Weighted clusters for the spin-1/2 Heisenberg model on a bond-depleted kagome lattice, J = (0.6, 1, −0.3, 1)

Spins 1/2 sit on an infinite kagome lattice with 2/9 of its bonds removed. Its 2D cell has nine sites (A1, A2, B1, B2, C, D1 to D4), and B2(1,0) is B2 shifted by (1,0) cells. Each cell's 14 bonds form four symmetry classes:
class 1, J₁ = 0.6: A1–B1, A1–B2, A2–B1, A2–B2(1,0) (making chains)
class 2, J₂ = 1: A1–D1, A1–D2, A2–D3(−1,1), A2–D4(0,1) (making three-site paths)
class 3, J₃ = −0.3: C–D1(1,0), C–D2, C–D3, C–D4 (making four-arm stars)
class 4, J₄ = 1: B1–B2, B1–B2(1,0) (making chains)
H = Σ J Sᵢ·Sⱼ counts each bond once, with ħ = 1. Bound the ground-state energy per site, e.

Bounds are rounded outwards (lower ones down, upper ones up). Gaps and percentages come from the printed numbers.

Let c₁, c₂, c₃, c₄ be the means of ⟨S·S⟩ over each class. Then e = (4/15)c₁ + (4/9)c₂ − (2/15)c₃ + (2/9)c₄. Adding angular momenta shows −c₃ ≥ −1/4 on a bond, 2c₂ ≥ −1 on a two-arm star (A1, D1, D2), 2c₄ ≥ −1 on a two-arm star (B1, B2, B2(1,0)) and 2c₁ + c₄ ≥ −3/4 on a triangle (A1, B1, B2). Multiplying by 2/15, 2/9, 2/45 and 2/15 and summing gives e ≥ −0.4000.

Any state bounds e from above. These repeat a unit along the given cell vectors, perhaps with commuting or disjoint gates on top, so that interval arithmetic can evaluate them on the infinite lattice.
optimized unit | repeated by | e ≤
nine unentangled spins | (1,0) (0,1) | −0.21 + 10⁻⁶
nine spins with 14 commuting gates exp(−iθSᶻSᶻ), one a bond, in local axes | (1,0) (0,1) | −0.3301
one 16-site and one 11-site cluster | (2,−1) (1,1) | −0.3409
one 16-site and one 11-site cluster joined by five 4-site and one 2-site gate | (3,0) (1,−1) | −0.3463

For Anderson's cluster bound, spread one cell's total couplings, 2.4 for c₁, 4 for c₂, −1.2 for c₃ and 2 for c₄, over the matching terms in a cluster, to make an operator W. Averaged over its symmetry copies, ⟨W⟩ = 9e in the ground state, so e ≥ λ/9 for its lowest eigenvalue λ. The weights can be tuned, and other terms added with weights that cancel over equivalent places, since neither changes that average. These are six of 50 clusters tried with tuned weights, each the best trade-off of bound and simplicity in its size range, except V, picked as a weaker contrast:
I, a class-2 bond with its four neighbours and one further site: A1, D1, B2, B1, D2, C(−1,0), B1(−1,0)
II, a class-2 bond with its four neighbours and three further sites: A1, D1, B2, B1, D2, C(−1,0), B2(1,0), A2, B1(−1,0)
III, a 7-site ring with four of its seven neighbours: A1, B1, B2(1,0), A1(1,0), D1(1,0), C, D2, B2, B1(1,0), D1, D2(1,0)
IV, a 7-site ring with four of its seven neighbours and two further sites: A1, B1, B2(1,0), A1(1,0), D1(1,0), C, D2, B2, B1(1,0), D1, D2(1,0), B1(−1,0), B2(2,0)
V, C with its four neighbours and eight further sites: C, D2, D3, D4, D1(1,0), A1, A1(1,0), A2(0,−1), A2(1,−1), B1, B2(1,0), B1(1,−1), B2(1,−1)
VI, a class-1 bond with its five neighbours and seven further sites: A1, B1, B2, B2(1,0), A2, D2, D1, A2(−1,0), B1(−1,0), A1(1,0), B1(1,0), C, C(−1,0), D1(1,0)

The table has certified lower bounds on e, with the number of free weights in brackets. The gap is from a row's best bound to the best trial state's energy, relative to that energy's magnitude, 0.3463.
cluster | sites | bonds by class | equal weights | tuned weights | added pair terms | added four-site terms | gap | seconds
I | 7 | 2+2+1+2 | −0.3737 | −0.3673 (3) | −0.3663 (6) | −0.3662 (12) | 5.7% | <0.1
II | 9 | 4+2+1+3 | −0.3773 | −0.3640 (6) | −0.3636 (14) | −0.3632 (68) | 4.9% | 0.4
III | 11 | 4+4+2+3 | −0.3688 | −0.3628 (3) | −0.3627 (5) | −0.3627 (11) | 4.7% | 0.3
IV | 13 | 4+4+2+5 | −0.3733 | −0.3584 (4) | −0.3580 (11) | not run | 3.4% | 1
V | 13 | 4+4+4+2 | −0.5235 | none free | none free | not run | 51% | 0.2
VI | 14 | 8+3+3+4 | −0.4007 | −0.3572 (14) | −0.3562 (52) | not run | 2.9% | 15
On VI, tuned weights close 80% of the gap from −0.4007 and added pair terms 1.8%. The 11 sites of III beat the 13 of V by 0.1608.

Number the sites of VI from 1 to 14. Each row's terms share its weight evenly.
for | terms | equal weight | mean in a ground state of that W | tuned weight
c₁ | 1–2 | 0.3 | −0.004 | 0.87
c₁ | 1–3 | 0.3 | −0.035 | 0.84
c₁ | 2–5 | 0.3 | −0.342 | 0.18
c₁ | 3–8 | 0.3 | 0.170 | 0.09
c₁ | 4–5 | 0.3 | −0.050 | 0.19
c₁ | 4–10 | 0.3 | 0.002 | 0.13
c₁ | 8–9 | 0.3 | −0.532 | 0.04
c₁ | 10–11 | 0.3 | −0.012 | 0.06
c₂ | 1–6 | 4/3 | −0.496 | 2
c₂ | 1–7 | 4/3 | −0.495 | 2
c₂ | 10–14 | 4/3 | −0.738 | 0
c₃ | 6–12 | −0.4 | 0.188 | −0.6
c₃ | 7–13 | −0.4 | 0.190 | −0.6
c₃ | 12–14 | −0.4 | 0.086 | 0
c₄ | 2–3 | 0.5 | −0.519 | 0.78
c₄ | 2–4 | 0.5 | −0.169 | 0.65
c₄ | 3–9 | 0.5 | −0.371 | 0.28
c₄ | 4–11 | 0.5 | −0.689 | 0.29
Equal weights let c₁ be −0.532 on 8–9 but 0.170 on the equivalent 3–8. Tuning gives these two terms the weights 0.040 and 0.090, and both means become −0.057 in a mixture of the tuned W's lowest states. For total Sᶻ = 0, 1, 2, 3, 4, W's lowest levels are −3.2146, −3.2146, −3.2140, −3.2133, −3.2095, and no other sector goes below the least of them. With these rounded weights, interval Cholesky factorization proves W ≥ −3.2146, so e ≥ −0.3572.

That optimum still tells apart operators that the lattice makes equivalent. Added terms equalize the set below, the best of up to four tried, using five of the 38 further free weights.
added terms | mean beforehand | weight
S·S on 1–4 | 0.020 | 0.124
S·S on 1–9 | 0.010 | −0.002
S·S on 2–8 | −0.043 | −0.053
S·S on 2–10 | −0.010 | −0.02
S·S on 3–5 | −0.033 | −0.043
S·S on 5–11 | −0.026 | −0.006
The 18 earlier weights are now 0.918, 0.846, 0.152, 0.073, 0.187, 0.112, 0.053, 0.059, 2.003, 1.996, 0.001, −0.618, −0.581, −0.001, 0.753, 0.662, 0.286, 0.299. With this rounding, W ≥ −3.2099, so e ≥ −0.3567, a gain of 0.0005. The table's −0.3562 comes from a separate certificate, with all 52 free weights tuned to seven decimals.

The best lower bound is the table's entry for VI with added pair terms, whose certificate isn't printed. So −0.3562 ≤ e ≤ −0.3463, which is 0.1363 to 0.1462 below the unentangled state's −0.21. Diagonalizing 18 sites with periods (2,0) (1,−1) gives an uncertified −0.3602, which the lower bound rules out for the infinite lattice.
uncertified mean | optimum of cluster VI | best trial state | difference × coefficient in e
c₁ | −0.0510 | −0.0389 | 0.0032
c₂ | −0.4897 | −0.4920 | −0.0010
c₃ | 0.1910 | 0.1864 | 0.0006
c₄ | −0.4475 | −0.4161 | 0.0070
The last column adds up to 0.0098, which differs from cluster VI's gap of 0.0099 owing to rounding.

Retuning cluster IV, without added terms, at other values of J₃ gives these bounds, beside its uncertified means:
J₃ | e ≥ | c₁ | c₂ | c₃ | c₄
−0.9 | −0.4147 | −0.06 | −0.47 | 0.22 | −0.45
−0.7 | −0.3953 | −0.06 | −0.48 | 0.22 | −0.45
−0.5 | −0.3764 | −0.06 | −0.48 | 0.21 | −0.45
−0.1 | −0.3415 | −0.06 | −0.49 | 0.18 | −0.45
0.1 | −0.3491 | −0.06 | −0.49 | −0.36 | −0.45
0.5 | −0.4192 | −0.06 | −0.47 | −0.42 | −0.45
Used as a trial state at another J₃, the original ground state has energy e + ((4/9)c₃)(J₃ + 0.3), which can't be below that row's bound. Since e ≤ −0.3463, J₃ = −0.1 gives c₃ ≥ (−0.3415 + 0.3463)/(4/45) ≥ 0.054.